The monomer–dimer gas on a three-dimensional net with coordination 4, 5 and 6

The infinite net has sites A, B, C and D in each cell (r₁,r₂,r₃). The bonds are A–B, A–B(−1,0,0), A–B(0,0,−1), A–C, A–C(0,0,−1), B–D, B–D(−1,0,0), B–D(0,0,−1), C–D(0,−1,0), C–D(−1,−1,0) and their translates, where a bare letter means cell 0. Dimers cover bonds, no two sharing a site, with activity z = 1. Bound the pressure p = lim (ln Z)/N per site.

Bounds are rounded outwards (lower ones down, upper ones up). Gaps and percentages come from the printed numbers.

By Heilmann–Lieb the matching polynomial's roots are real, with squares x ≤ 4(6 − 1) = 20. So p is the mean of g(x) = ½ ln(1 + x), whose derivatives alternate in sign. By Godsil, ⟨xᵏ⟩ counts closed walks of length 2k on the tree of self-avoiding paths.

From A or D, the paths of 1, 2, … steps number 5, 21, 84, 338, 1316, and the closed walks of 2, 4, … steps 5, 5² + 3×5 + 2×3 = 46, 5³ + 2×5×21 + 3×5² + 2×3² + 84 = 512, then 6258 and 80830.
From B, the paths of 1, 2, … steps number 6, 24, 96, 368, 1500, and the closed walks of 2, 4, … steps 6, 6² + 6×4 = 60, 6³ + 2×6×24 + 6×4² + 96 = 696, then 8696 and 113724.
From C, the paths of 1, 2, … steps number 4, 16, 72, 284, 1132, and the closed walks of 2, 4, … steps 4, 4² + 4×4 = 32, 4³ + 2×4×16 + 4×4² + 72 = 328, then 3820 and 47936.
With five rings of 4 bonds per cell, the mean first departs from that on the tree of all non-reversing paths at k = 4: 6268 − 8×5/4 = 6258.

For k = 0, 1, …, the moments mₖ = ⟨xᵏ⟩ begin 1, 5, 46, 512, 6258, 80830, 1082536, 14873416. The means of (20 − x)xᵏ begin 15, 54, 408, 3982, 44330, 534064.

A Gauss, Radau or Lobatto rule replaces the spectrum by a few weighted nodes with the same moments up to order K, fixing none, one or both ends of x's range as nodes. The others are the roots of a polynomial that is orthogonal under the weight which vanishes at those ends. The rule integrates a Hermite interpolant of g, whose remainder has one sign, so rules with a node at 0 give lower bounds and the others upper bounds.
K = 1: Lobatto gives (3/4) g(0) + (1/4) g(20), so p ≥ 0.380.
   Gauss gives g(5), so p ≤ 0.896.
K = 2: Radau gives (21/46) g(0) + (25/46) g(46/5), so p ≥ 0.631.
   Radau gives (75/82) g(18/5) + (7/82) g(20) ≈ 0.698 + 0.130, so p ≤ 0.828.
K = 3: Lobatto gives (267/680) g(0) + 0.5743 g(68/9) + (37/1120) g(20) ≈ 0 + 0.616 + 0.050, so p ≥ 0.666.
   Gauss, from the roots of 7x² − 94x + 148, gives 0.6752 g((47 − √1173)/7) + 0.3248 g((47 + √1173)/7) ≈ 0.350 + 0.412, so p ≤ 0.762.
K = 4: Radau, from the roots of 222x² − 3869x + 12862, gives 0.2899 g(0) + 0.4950 g(4.472) + 0.21507 g(12.956) ≈ 0 + 0.421 + 0.283, so p ≥ 0.704.
   Radau, from the roots of 534x² − 6283x + 8094, gives 0.6143 g(1.473) + 0.37271 g(10.29) + 0.012943 g(20) ≈ 0.278 + 0.452 + 0.020, so p ≤ 0.750.
K = 5: Lobatto, from the roots of 12141x² − 192291x + 557579, gives 0.2631 g(0) + 0.475413 g(3.82195) + 0.25647 g(12.016) + 0.005060 g(20) ≈ 0 + 0.3740 + 0.3291 + 0.0077, so p ≥ 0.710.
   Gauss, from the roots of 3729x³ − 80001x² + 417640x − 317402, gives 0.4851 g(0.9128) + 0.36195 g(6.7727) + 0.15295 g(13.768) ≈ 0.1573 + 0.3711 + 0.2059, so p ≤ 0.735.
K = 6: Radau, from the roots of 158701x³ − 4041059x² + 28864065x − 50375128, gives 0.2122 g(0) + 0.4028 g(2.587) + 0.2706 g(8.586) + 0.1144 g(14.29) ≈ 0 + 0.257 + 0.306 + 0.156, so p ≥ 0.719.
   Radau, from the roots of 2933499x³ − 58342641x² + 274517835x − 180090572, gives 0.4496 g(0.7804) + 0.3629 g(6.003) + 0.18553 g(13.105) + 0.001964 g(20) ≈ 0.130 + 0.353 + 0.246 + 0.003, so p ≤ 0.732.

Gaps are relative to the last row's midpoint, p ≈ 0.725, and some odd K are skipped.
K | p ≥ | p ≤ | gap/p
6 | 0.719 | 0.732 | 1.8%
7 | 0.7207 | 0.7274 | 0.92%
8 | 0.7229 | 0.7265 | 0.50%
10 | 0.7240 | 0.7252 | 0.17%
12 | 0.72434 | 0.72470 | 0.050%
These rules and 12 exact moments took 3 s. The Mayer series begins 5/2 − 23/2 + 256/3 − 3129/4 ≈ −705.9, with growing terms. Over a range of z, K = 8 gives:
z | p ≥ | p ≤
1/4 | 0.342649 | 0.342700
1/2 | 0.51360 | 0.51420
1 | 0.7229 | 0.7265
2 | 0.962 | 0.976
4 | 1.223 | 1.258
10 | 1.586 | 1.668

The covered share of the sites is ρ = ⟨zx/(1 + zx)⟩. Its derivatives in x alternate too, and the rules without the top node are Padé approximants. These are the first few.
ρ ≤ 5z/(1 + 5z) ≤ 0.8334
ρ ≥ 25z/(5 + 46z) ≥ 0.4901
ρ ≤ (35z + 148z²)/(7 + 94z + 148z²) ≤ 0.7350
ρ ≥ (1110z + 9133z²)/(222 + 3869z + 12862z²) ≥ 0.6041
ρ ≤ (18645z + 228471z² + 317402z³)/(3729 + 80001z + 417640z² + 317402z³) ≤ 0.6895
K = 12 gives 0.6585 ≤ ρ ≤ 0.6608. The Bethe approximation, which ignores rings, gives p ≈ 0.72389, and that lies 0.062% of p below the lower bound.